Weighted clusters for the spin-3/2 Heisenberg model on an eight-coordinated cubic net

Spins 3/2 sit on an infinite eight-coordinated cubic net. Its 3D cell has six sites (A1 to A6), and A2(−1,0,0) is A2 shifted by (−1,0,0) cells. Each cell's 24 bonds are equivalent, with J = 1: A1–A2, A1–A2(−1,0,0), A1–A3, A1–A3(0,0,−1), A1–A5(0,1,0), A1–A5(−1,0,−1), A1–A6, A1–A6(0,1,0), A2–A3(1,0,0), A2–A3(1,1,0), A2–A4, A2–A4(0,0,−1), A2–A6, A2–A6(1,1,1), A3–A4, A3–A4(−1,−1,−1), A3–A5, A3–A5(−1,0,0), A4–A5, A4–A5(0,1,0), A4–A6(0,1,1), A4–A6(1,1,1), A5–A6, A5–A6(0,0,1).
H = Σ J Sᵢ·Sⱼ counts each bond once, with ħ = 1. Bound the ground-state energy per site, e.

Bounds are rounded outwards (lower ones down, upper ones up), and a tiny safety margin can shift even round values. Gaps and percentages come from the printed numbers.

Let c be the mean of ⟨S·S⟩ over the bonds. Then e = 4c. Adding angular momenta shows 3c ≥ −21/4 on a triangle (A1, A2, A6). Multiplying by 4/3 gives e ≥ −7.0000.

Any state bounds e from above. These repeat a unit along the given cell vectors, perhaps with commuting or disjoint gates on top, so that interval arithmetic can evaluate them on the infinite lattice.
optimized unit | repeated by | e ≤
six unentangled spins | (1,0,0) (0,1,0) (0,0,1) | −4.5 + 10⁻⁶
six spins with 24 commuting gates exp(−iθSᶻSᶻ), one a bond, in local axes | (1,0,0) (0,1,0) (0,0,1) | −4.8995
three 8-site clusters | (2,2,4) (1,0,0) (0,1,0) | −4.6868
three 8-site clusters joined by twelve 2-site gates | (2,2,4) (1,0,0) (0,1,0) | −4.7532

For Anderson's cluster bound, spread one cell's total coupling, 24 for c, over the matching terms in a cluster, to make an operator W. Averaged over its symmetry copies, ⟨W⟩ = 6e in the ground state, so e ≥ λ/6 for its lowest eigenvalue λ. The weights can be tuned, and other terms added with weights that cancel over equivalent places, since neither changes that average. These are five of 38 clusters tried with tuned weights, each the best trade-off of bound and simplicity in its size range, except IV, picked as a weaker contrast:
I, A1 with three of its eight neighbours: A1, A6(0,1,0), A5(0,1,0), A5(−1,0,−1)
II, a bond with three of its 13 neighbours: A1, A2, A6, A4(0,0,−1), A3(1,1,0)
III, A1 with five of its eight neighbours: A1, A5(−1,0,−1), A3(0,0,−1), A6(0,1,0), A6, A2
IV, a square with two of its 18 neighbours: A1, A2, A4, A5(0,1,0), A3, A3(1,1,0)
V, A1 with six of its eight neighbours: A1, A5(−1,0,−1), A3(0,0,−1), A6(0,1,0), A5(0,1,0), A6, A2

The table has certified lower bounds on e, with the number of free weights in brackets. The gap is from a row's best bound to the best trial state's energy, relative to that energy's magnitude, 4.8995.
cluster | sites | bonds | equal weights | tuned weights | added pair terms | added four-site terms | gap | seconds
I | 4 | 4 | −8.0001 | −6.9807 (3) | −6.7142 (6) | none free | 37% | <0.1
II | 5 | 6 | −6.6667 | −6.2728 (2) | −6.1860 (4) | none free | 26% | <0.1
III | 6 | 7 | −7.0001 | −6.2690 (6) | −6.0389 (20) | −6.0386 (26) | 23% | 0.8
IV | 6 | 8 | −11.0886 | −11.0001 (1) | −11.0001 (2) | none free | 125% | 0.2
V | 7 | 9 | −6.3334 | −5.9091 (8) | −5.7723 (30) | not run | 18% | 47
On V, tuned weights close 30% of the gap from −6.3334 and added pair terms 9.5%. The 5 sites of II beat the 6 of IV by 4.8141.

Number the sites of V from 1 to 7. Each row's terms share its weight evenly.
for | terms | equal weight | mean in a ground state of that W | tuned weight
c | 1–2 | 8/3 | −1.000 | 2.91
c | 1–3 | 8/3 | −1.000 | 2.91
c | 1–4 | 8/3 | −1.000 | 2.91
c | 1–5 | 8/3 | −1.000 | 2.91
c | 1–6 | 8/3 | −1.000 | 2.91
c | 1–7 | 8/3 | −1.000 | 2.91
c | 2–3 | 8/3 | −2.750 | 2.18
c | 4–5 | 8/3 | −2.750 | 2.18
c | 6–7 | 8/3 | −2.750 | 2.18
Equal weights let c be −2.750 on 4–5 but −1.000 on the equivalent 1–4. Tuning gives these two terms the weights 2.2 and 2.9, and both means become −1.477 in a mixture of the tuned W's lowest states. For total Sᶻ = 5/2, 7/2, 9/2, 11/2, 13/2, W's lowest levels are −35.4600, −35.4600, −35.4600, −33.2850, −31.1100, and no other sector goes below the least of them. With these rounded weights, interval Cholesky factorization proves W ≥ −35.4601, so e ≥ −5.9101. The table's −5.9091 comes from a separate certificate, with the weights tuned to seven decimals.

That optimum still tells apart operators that the lattice makes equivalent. Added terms equalize the set below, the best of up to four tried, using eight of the 22 further free weights.
added terms | mean beforehand | weight
(S·S)² on 1–2 | 5.031 | 0.077
(S·S)² on 1–3 | 5.031 | 0.079
(S·S)² on 1–4 | 5.031 | 0.076
(S·S)² on 1–5 | 5.031 | 0.077
(S·S)² on 1–6 | 5.031 | 0.076
(S·S)² on 1–7 | 5.031 | 0.08
(S·S)² on 2–3 | 3.108 | −0.157
(S·S)² on 4–5 | 3.108 | −0.155
(S·S)² on 6–7 | 3.108 | −0.153
The nine earlier weights are now 3.16, 3.157, 3.157, 3.158, 3.157, 3.157, 1.69, 1.686, 1.678. With this rounding, W ≥ −34.6355, so e ≥ −5.7726, a gain of 0.1375. The table's −5.7723 comes from a separate certificate, with all 30 free weights tuned to seven decimals.

The best lower bound is the table's entry for V with added pair terms, whose certificate isn't printed. So −5.7723 ≤ e ≤ −4.8995, which is 0.3995 to 1.2723 below the unentangled state's −4.5.